Quantum Max Cut on a graph with 13 vertices and 21 edges

On 13 qubits, hᵢⱼ = (1 − SWAPᵢⱼ)/2 projects on a singlet. Bound the top eigenvalue λ of Σ hᵢⱼ over the 21 edges 1–2, 1–7, 1–8, 2–3, 2–12, 3–4, 3–5, 3–9, 4–5, 4–13, 5–6, 6–7, 6–11, 7–8, 8–9, 8–13, 9–10, 10–11, 10–12, 11–12, 12–13.

Bounds are rounded outwards (lower ones down, upper ones up). Percentages come from the printed bounds, and the share of λ that the matching achieves is rounded down.

Any state's score bounds λ from below. A maximum cut, {1,3,4,6,8,10,12} | {2,5,7,9,11,13}, misses 1–8, 3–4, 10–12, and scores 18/2 as a product state. Singlets on the matching 1–8, 2–12, 3–5, 4–13, 6–11, 9–10 leave 1/4 on the other edges, and score 6 + 15/4 = 9.75.

From above, a star of d edges has Σh ≤ (d+1)/2, so the positive parts of 2⟨h⟩ − 1 form a fractional matching. Its dual, yᵢ + yⱼ ≥ 1 with y = 1/2 on every vertex, gives λ ≤ (21 + 6.5)/2 = 13.75.

Squares of Hermitian operators are nonnegative, and expand by h² = h and {hᵢⱼ, hᵢₖ} = (hᵢⱼ + hᵢₖ − hⱼₖ)/2. Images are under the 6 symmetries generated by (3 12)(4 10)(5 11)(9 13) and (1 10)(2 9)(7 11)(8 12).
  (2 − (h₁,₂ + h₂,₃ + h₂,₁₂))² = 4 − 2(h₁,₂ + h₂,₃ + h₂,₁₂) − 0.5(h₁,₃ + h₁,₁₂ + h₃,₁₂), weight 3, 3 images
  (2 − (h₅,₆ + h₆,₇ + h₆,₁₁))² = 4 − 2(h₅,₆ + h₆,₇ + h₆,₁₁) − 0.5(h₅,₇ + h₅,₁₁ + h₇,₁₁), weight 3
  (3 − 2(h₁,₇ + h₁,₈ + h₇,₈))² = 9 − 6(h₁,₇ + h₁,₈ + h₇,₈), weight 1, 3 images
The weighted sum is ≥ 0, with constant 3×3×4 + 3×4 + 3×9 = 75. Dropping non-edges, each coefficient of −h should reach 6:
  1–2, 4–13, 9–10: 3×2 = 6
  1–7, 4–5, 10–11: 6
  1–8, 3–4, 10–12: 6
  2–3, 2–12, 3–9, 8–9, 8–13, 12–13: 3×2 = 6
  3–5, 7–8, 11–12: 6
  5–6, 6–7, 6–11: 3×2 = 6
So λ ≤ 75/6 = 12.5.

Diagonalization certifies 11.6072 ≤ λ ≤ 11.6073. Measured from the lower end, the stars are 18% off and these squares 7.7%. At level k of a hierarchy, a semidefinite program finds the best sum of squares of degree-k polynomials in Paulis or swaps:
  Pauli level 1 (20 moments): λ ≤ 16.6111, 43% off
  swap level 1 (414 moments, 0.1 s): λ ≤ 12.0980, 4.2% off
  Pauli level 2 (414 moments, 0.4 s): λ ≤ 11.8642, 2.2% off
  swap level 1 plus products of two edges (1876 moments, 8 s): λ ≤ 11.6251, 0.15% off

Uncertified ⟨h⟩ at swap level 1 (in brackets, the top eigenstate), for one edge of each symmetry class: 0.69 (0.70) on 1–2, 0.60 (0.65) on 1–7, 0.36 (0.10) on 1–8, 0.61 (0.60) on 2–3, 0.52 (0.59) on 3–5, 0.65 (0.62) on 5–6. The relaxation puts 24.305 on the 78 pairs within {1…13}, where a total spin ≥ 1/2 allows (13 − 1)(13 + 3)/8 = 24. That constraint alone gives 12.0496, closing 10% of the gap.

Total spin 13/2 scores 0. For each lower total spin S, the top eigenvalue, and its bound from swap level 1 with ⟨hS²⟩ = S(S+1)⟨h⟩ imposed:
  S = 11/2, irrep [12,1], dimension 13 − 1 = 12: x/2 ≈ 2.960, where x⁴ − 16x³ + 91x² − 214x + 169 = 0; bound 3.119
  S = 9/2, irrep [11,2], dimension 78 − 13 = 65: 5.678; bound 6.055
  S = 7/2, irrep [10,3], dimension 286 − 78 = 208: 8.017; bound 8.442
  S = 5/2, irrep [9,4], dimension 715 − 286 = 429: 9.702; bound 10.176
  S = 3/2, irrep [8,5], dimension 1287 − 715 = 572: 10.871; bound 11.377
  S = 1/2, irrep [7,6], dimension 1716 − 1287 = 429: 11.607; bound 12.049
Only S = 1/2 has a bound reaching λ.

By the printed squares alone, the matching achieves 9.75/12.5 ≥ 78.0% of λ.